Ranking 4 shapes of H₆⁵⁺

Shape I: Sites 1–6 are fixed at (0,0,2), (0,2,0), (1,1,1), (2,0,0), (2,2,2) and (3,3,1), in units of 1.6/√3.
Shape II: Sites 1–6 are fixed at (0,0,3), (0,2,1), (1,1,2), (1,3,0), (2,2,3) and (3,3,2), in units of 1.6/√3.
Shape III: Sites 1–6 are fixed at (0,2,1), (1,1,2), (1,3,0), (2,0,1), (2,2,3) and (3,3,2), in units of 1.6/√3.
Shape IV: Sites 1–6 are fixed at (0,2,2), (1,1,1), (2,0,2), (2,2,0), (3,3,1) and (4,2,2), in units of 1.6/√3.
Each site holds a proton. An electron in ℝ³ has H = −½Δ − Σ Zᵢ/rᵢ in atomic units, Zᵢ being the 6 charges and rᵢ its distances to them. How do I, II, III and IV rank by the ground energy E, and by E + U with the nuclear repulsion U?

Bounds are rounded outwards (lower ones down, upper ones up). Differences and the percentage come from the printed bounds.

First, each one's point group, its repulsion, and the upper bound from an atomic orbital exp(−Zᵢrᵢ) on the best site:
I (Cs): U = 5/1.6 + 7/√(20.48/3) + 2/√(28.16/3) + 1/√(48.64/3) is in [6.705270, 6.705271]. Site 3 feels the potential 4/1.6 + 1/2.61 ≈ 2.88, and gives E ≤ −3.11.
II (Cs): U = 5/1.6 + 6/√(20.48/3) + 2/√(28.16/3) + 2/√(48.64/3) is in [6.570887, 6.570888]. Site 3 feels the potential 3/1.6 + 2/2.61 ≈ 2.64, and gives E ≤ −2.92.
III (Cs): U = 5/1.6 + 6/√(20.48/3) + 4/√(28.16/3) is in [6.726979, 6.726980]. Site 2 feels the potential 3/1.6 + 2/2.61 ≈ 2.64, and gives E ≤ −2.92.
IV (C₁): U = 5/1.6 + 6/√(20.48/3) + 3/√(28.16/3) + 1/√(40.96/3) is in [6.671216, 6.671217]. Site 2 feels the potential 3/1.6 + 1/2.61 + 1/3.06 ≈ 2.58, and gives E ≤ −2.87.

By Lieb's monotonicity theorem, E can't fall if none of the 15 distances shrinks.
E(III) ≤ E(II): sending III's sites 1–6 to II's 2, 3, 4, 1, 5, 6 stretches R₃₄ from 3.06 to 4.03 and R₄₆ from 3.06 to 4.03.

Write E = −k²/2. Relative to −½Δ + k²/2, each k/rᵢ has the eigenvalue 1/n on the nth shell of Sturmians (hydrogen orbitals with exponent k) about its site. Raising these to 1/(N+1) past shell N can only strengthen the attraction, and dropping them only weaken it, so finite matrices enclose E (Birman–Schwinger). The table has these enclosures, and how many of the 6 pairs they order.
N | I | II | III | IV | by E | by E+U | time
2 | [−3.95, −2.12] | [−3.92, −2.04] | [−3.92, −2.09] | [−3.92, −2.07] | 0 | 0 | 90 ms
4 | [−3.36, −3.14] | [−3.25, −2.99] | [−3.29, −3.08] | [−3.26, −3.03] | 0 | 0 | 0.2 s
6 | [−3.326, −3.291] | [−3.209, −3.169] | [−3.258, −3.221] | [−3.223, −3.184] | 4 | 4 | 0.5 s
8 | [−3.319, −3.304] | [−3.201, −3.184] | [−3.251, −3.235] | [−3.216, −3.199] | 5 | 5 | 2.0 s

N = 8 leaves open II/IV in E, and I/II in E + U. The ground state is invariant under its point group, and the same shells give a floor ρ under the second invariant level. So an invariant Gaussian trial function with variance σ² has Temple's E ≥ ⟨H⟩ − σ²/(ρ − ⟨H⟩).
I: 441 functions (26 s) give E ≤ ⟨H⟩ ≤ −3.3136612 and σ² ≤ 4.40×10⁻⁵; with ρ = −2.63, E(I) ≥ −3.3136612 − 4.40×10⁻⁵/0.6836612 ≥ −3.313726.
II: 390 functions (19 s) give E ≤ ⟨H⟩ ≤ −3.1951259 and σ² ≤ 4.42×10⁻⁵; with ρ = −2.55, E(II) ≥ −3.1951259 − 4.42×10⁻⁵/0.6451259 ≥ −3.195195.
IV: 678 functions (29 s) give E ≤ ⟨H⟩ ≤ −3.2094516 and σ² ≤ 4.13×10⁻⁵; with ρ = −2.72, E(IV) ≥ −3.2094516 − 4.13×10⁻⁵/0.4894516 ≥ −3.209536.

With the best bounds above, the differences in E are III − I in [0.062, 0.079], IV − III in [0.025, 0.042] and II − IV in [0.01425, 0.01442]. So I < III < IV < II. The widest enclosure is 14% of the least difference between I and II, 0.1184662. Despite a smaller U, I binds the electron better than III. The single orbitals wrongly put II below IV. The differences in E + U are I − II in [0.01578, 0.01592], IV − I in [0.07007, 0.07023] and III − IV in [0.014, 0.031]. So II < I < IV < III. I beats IV although its nuclei repel more.